Density inequalities against level counting for Rg

In atomic units and in the continuum, 111 electrons around a fixed charge 111 have H = Σ (pᵢ²/2 − 111/rᵢ) + Σ 1/rᵢⱼ, with 6105 pairs. Bound the lowest energy E.

Final and intermediate bounds are rounded outwards (lower ones down, upper ones up) unless marked ≈, with the constant K rounded down. Gaps come from the printed bounds.

1. No repulsion. The kinetic energy at density ρ is at least K∫ρ^(5/3) (Lieb–Thirring), with K = 2.23 (Frank, Hundertmark, Jex and Nam), and Kρ^(5/3) − Wρ ≥ −cW₊^(5/2) with c = 0.4(0.6/K)^(3/2). Here c ≤ 0.0559. Write 111/r = W + 111/0.42, so that W > 0 only for r < 0.42 and ∫W₊^(5/2) = (5π²/4)·111^(5/2)·√0.42 ≤ 1038000. Then E ≥ −0.0559·1038000 − 111·111/0.42 ≥ −87360.

2. Screening. By Lieb and Oxford, Σ 1/rᵢⱼ averages at least the Hartree energy D less 1.68∫ρ^(4/3). Since 1.68ρ^(4/3) ≤ 0.05ρ^(5/3) + 0.84²ρ/0.05, that costs 0.84²·111/0.05 ≤ 1567 and leaves K = 2.18, with c ≤ 0.0578. By convexity D ≥ ∫ρu/r − ½∫u′²dr for any u(r) with u(0) = 0.
Take u = 111 − 111(1 − x)² for x = r/0.38 below 1, and u = 111 beyond. Then (111 − u)/r = W, with W = 111(1 − x)²/r inside and W = 0 outside.
½∫u′²dr = (111²·4/3)/0.76 ≤ 21620 and ∫W₊^(5/2) = 4π·(512/693)·111^(5/2)·√0.38 ≤ 743000, so
E ≥ −0.0578·743000 − 21620 − 1567 ≥ −66140.
With u = 111 − 111/(1 + 4r)² the potential left over has rW = 111/(1 + 4r)².
½∫u′²dr = 2·111²·4/5 ≤ 19720 and ∫W₊^(5/2) = (35π²/32)·111^(5/2)/√4 ≤ 700700, so
E ≥ −0.0578·700700 − 19720 − 1567 ≥ −61790.

3. Counting levels instead. Without repulsion the electrons fill the shells −12321/(2n²) as 2, 8, 18, 32, 50, 1, and E ≥ −(12321/2)·(2 + 8/4 + 18/9 + 32/16 + 50/25 + 1/36) = −494209/8 ≥ −61780.

4. A trial state. For this bound, take the filling 1s² 2p⁶ 2s² 3d¹⁰ 3s² 3p⁶ 4f¹⁴ 4s² 4p⁶ 4d¹⁰ 5g¹⁸ 5s² 5p⁶ 5d¹⁰ 5f¹⁴ 6s¹, which needn't be the atom's own. Average over determinants and drop exchange. By Newton's theorem each pair repels by at most ⟨1/r⟩ of its later member, so each subshell sees a point charge Z* and can be hydrogenic. Within a nodeless one there is a further factor 1 − C(4n, 2n)/16ⁿ, at most 5/8 for 1s, 0.73 for 2p, 0.78 for 3d, 0.81 for 4f and 0.83 for 5g. Some combination of hydrogenic 1s, 2s, 3s, 4s, 5s and 6s is orthogonal to the 1s, 2s, 3s, 4s and 5s already chosen, and serves as 6s with energy at most −Z*²/72; likewise for 2s, 3s, 3p, 4s, 4p, 4d, 5s, 5p, 5d and 5f.
1s²: Z* = 111 − 5/16 = 110.6875, energy −2·110.6875²/2 ≤ −12251
2p⁶: Z* = 111 − 2 − 2.5·0.73 = 107.175, energy −6·107.175²/8 ≤ −8614
2s²: Z* = 111 − 8 − 0.5 = 102.5, energy −2·102.5²/8 ≤ −2626
3d¹⁰: Z* = 111 − 10 − 4.5·0.78 = 97.49, energy −10·97.49²/18 ≤ −5280
3s²: Z* = 111 − 20 − 0.5 = 90.5, energy −2·90.5²/18 ≤ −910
3p⁶: Z* = 111 − 22 − 2.5 = 86.5, energy −6·86.5²/18 ≤ −2494
4f¹⁴: Z* = 111 − 28 − 6.5·0.81 = 77.735, energy −14·77.735²/32 ≤ −2643
4s²: Z* = 111 − 42 − 0.5 = 68.5, energy −2·68.5²/32 ≤ −293
4p⁶: Z* = 111 − 44 − 2.5 = 64.5, energy −6·64.5²/32 ≤ −780
4d¹⁰: Z* = 111 − 50 − 4.5 = 56.5, energy −10·56.5²/32 ≤ −997
5g¹⁸: Z* = 111 − 60 − 8.5·0.83 = 43.945, energy −18·43.945²/50 ≤ −695
5s²: Z* = 111 − 78 − 0.5 = 32.5, energy −2·32.5²/50 ≤ −42
5p⁶: Z* = 111 − 80 − 2.5 = 28.5, energy −6·28.5²/50 ≤ −97
5d¹⁰: Z* = 111 − 86 − 4.5 = 20.5, energy −10·20.5²/50 ≤ −84
5f¹⁴: Z* = 111 − 96 − 6.5 = 8.5, energy −14·8.5²/50 ≤ −20
6s¹: Z* = 111 − 110 = 1, energy −1²/72 ≤ −0.013
The sum is −37826.013, and rounding up, E ≤ −37820.

Result: −61780 ≤ E ≤ −37820. Relative to the trial state's total binding, 37820, the gaps are 131% (Lieb–Thirring), 74.9% (quadratic screening), 63.4% (algebraic screening) and 63.4% (bare shells). A numerical mean field gives −40080 (uncertified), 21700 above the lower bound and 2260 below the upper. Steps 1 and 3 bound the same operator, and step 1 is 25580 lower. With its radius retuned it scales as 1/K, so the semiclassical K = 2.871 would give −87360·2.23/2.871 ≈ −67900. Screening wins back 25570, which is less than that loss of 25580.